Lower bounds from spin-reflection positivity for a C₁₂H₁₂ non-Kekulé diradical with one square in the Hubbard model

The molecule is C₁₂H₁₂, with the SMILES [CH2]C(=C)C(C([CH2])=C)=C1C=CC1=C. Its 12 carbons, numbered in that order, have one π orbital each, and the 12 bonds are 1–2–3, 4–5–6, 8–9–10–11–12, 2–4, 4–8, 5–7 and 8–11. The Hamiltonian is H = −t Σ hᵢⱼ + U Σ nᵢ↑nᵢ↓, where hᵢⱼ = Σσ (c†ᵢσ cⱼσ + h.c.) hops along a bond. Here t = 1 and U = 8, so energies are in units of t.

E(M) is the lowest energy of this finite lattice model with 12 π electrons and Sᶻ = M, that is, with total spin at least M. We certify these energies and the spin gap.

Bounds are rounded outwards (lower ones down, upper ones up), unless marked ≈. Differences and percentages come from the printed numbers.

Atoms 1, 3, 4, 6, 7, 9 and 11 form one sublattice, against five in the other, and we start from half the difference, M = 1. Exchange particles and holes for the down spins, with a sign on one sublattice. A state becomes a 792×792 matrix W, indexed by the occupations a of seven up electrons and b of seven down holes. H acts as L(W) = TW + WT + D∘W, where T is the spinless hopping, ∘ multiplies entries, and D(a, b) = 56 − 8a·b. The cross term is minus a Gram matrix.

Replacing a Hermitian W by |W| can't raise that term and changes no other, so some lowest state has W₀ ⪰ 0 (Lieb). If W ≻ 0 and L(W) ⪰ eW, then E(1) tr(W₀W) = tr(W₀L(W)) ≥ e tr(W₀W). This matrix form of Barta's bound needs only 792×792 factorizations for 627,264 amplitudes. The Hückel levels are ±2.3964, ±1.8895, ±1.4142, ±0.6979, ±0.4475 and 0 (twice). W = 1 has L(W) = 2T, so the lowest seven give e ≈ 2×(−6.8455) = −13.6910. The best determinant found gives −2.91935 and a converged Lanczos vector −3.70637. Errors below are measured from the latter, as shares of the correlation energy between the two, 0.78702.

The matrix exp(−βT) is a projected spin-density-wave state, and multiplying its entries by exp(−gD), a Gutzwiller factor, keeps it positive. With tr W² = 1 and δ = 10⁻⁷ added to the diagonal, the largest e and the Rayleigh quotient bracket E(1) (a dash is below −100):

β | g = 0 | g = 0.05 | g = 0.1 | g = 0.2 | g = 0.3
0.1 | [−9.0, −2.0] | [−10.4, −1.4] | [−11.4, −1.0] | [−12.6, −0.4] | [−13.2, −0.2]
0.2 | [−5.5, −2.94] | [−7.7, −2.4] | [−9.4, −1.8] | [−11.6, −0.9] | [−12.7, −0.4]
0.3 | [−14, −2.98] | [−5.5, −2.99] | [−7.6, −2.4] | [−10.6, −1.3] | [−12.3, −0.6]
0.5 | [−56, −1.6] | [−11.9, −3.09] | [−5.1, −3.16] | [−9.0, −1.9] | [−11.4, −1.0]
1 | [–, 2.7] | [−36, −1.3] | [−10.2, −3.09] | [−6.8, −2.83] | [−10.0, −1.5]
2 | [–, 6.3] | [−56, 1.2] | [−21, −1.9] | [−8.4, −3.06] | [−9.6, −1.8]

The best lower bound here, at β = 0.5 and g = 0.1, errs by 177%, and the best upper bound, at the same point, by 69%. Lanczos vectors grown from W = 1 needn't be positive, so δ is tuned for their lower bounds.

steps | least eigenvalue of W | δ | E(1) ≥ | error | E(1) ≤ | error
4 | −0.001 | 0.03 | −5.78 | 263% | −3.121 | 74%
8 | −0.01 | 0.03 | −7.07 | 427% | −3.502 | 26%
12 | −0.006 | 0.1 | −8.95 | 666% | −3.612 | 12%
16 | −0.007 | 0.1 | −9.75 | 768% | −3.657 | 6.3%
24 | −0.005 | 0.3 | −11.38 | 975% | −3.691 | 2.0%
32 | −0.002 | 0.01 | −10.22 | 828% | −3.7030 | 0.43%
48 | −2×10⁻⁴ | 0.001 | −8.16 | 566% | −3.70633 | 0.0051%

After 162 Lanczos steps, W's eigenvalues begin 0.534, 0.290, 0.225, 0.203 and 0.174. With δ = 10⁻¹⁰ it proves −3.70639 ≤ E(1) ≤ −3.70637, in 13 s. Other sectors go the same way.

M | size of W | free electrons | E(M) ≥ | E(M) ≤ | E(M) − E(M − 1)
0 | 924 | −13.6910 | −3.7064 | −3.7063 | –
1 | 792 | −13.6910 | −3.7064 | −3.7063 | [−0.0001, 0.0001]
2 | 495 | −12.7960 | −3.5546 | −3.5545 | [0.1517, 0.1519]
3 | 220 | −11.4002 | −3.0599 | −3.0597 | [0.4946, 0.4949]
4 | 66 | −8.5718 | −2.2636 | −2.2635 | [0.7961, 0.7964]
5 | 12 | −4.7928 | −1.2423 | −1.2422 | [1.0212, 1.0214]
6 | 1 | 0.0000 | 0.0000 | 0.0000 | [1.2422, 1.2423]

So E(1) belongs to a triplet, no state lies more than 0.0001 below it, and the lowest state of higher spin is 0.1517 to 0.1519 above it, against 0.8950 for free electrons.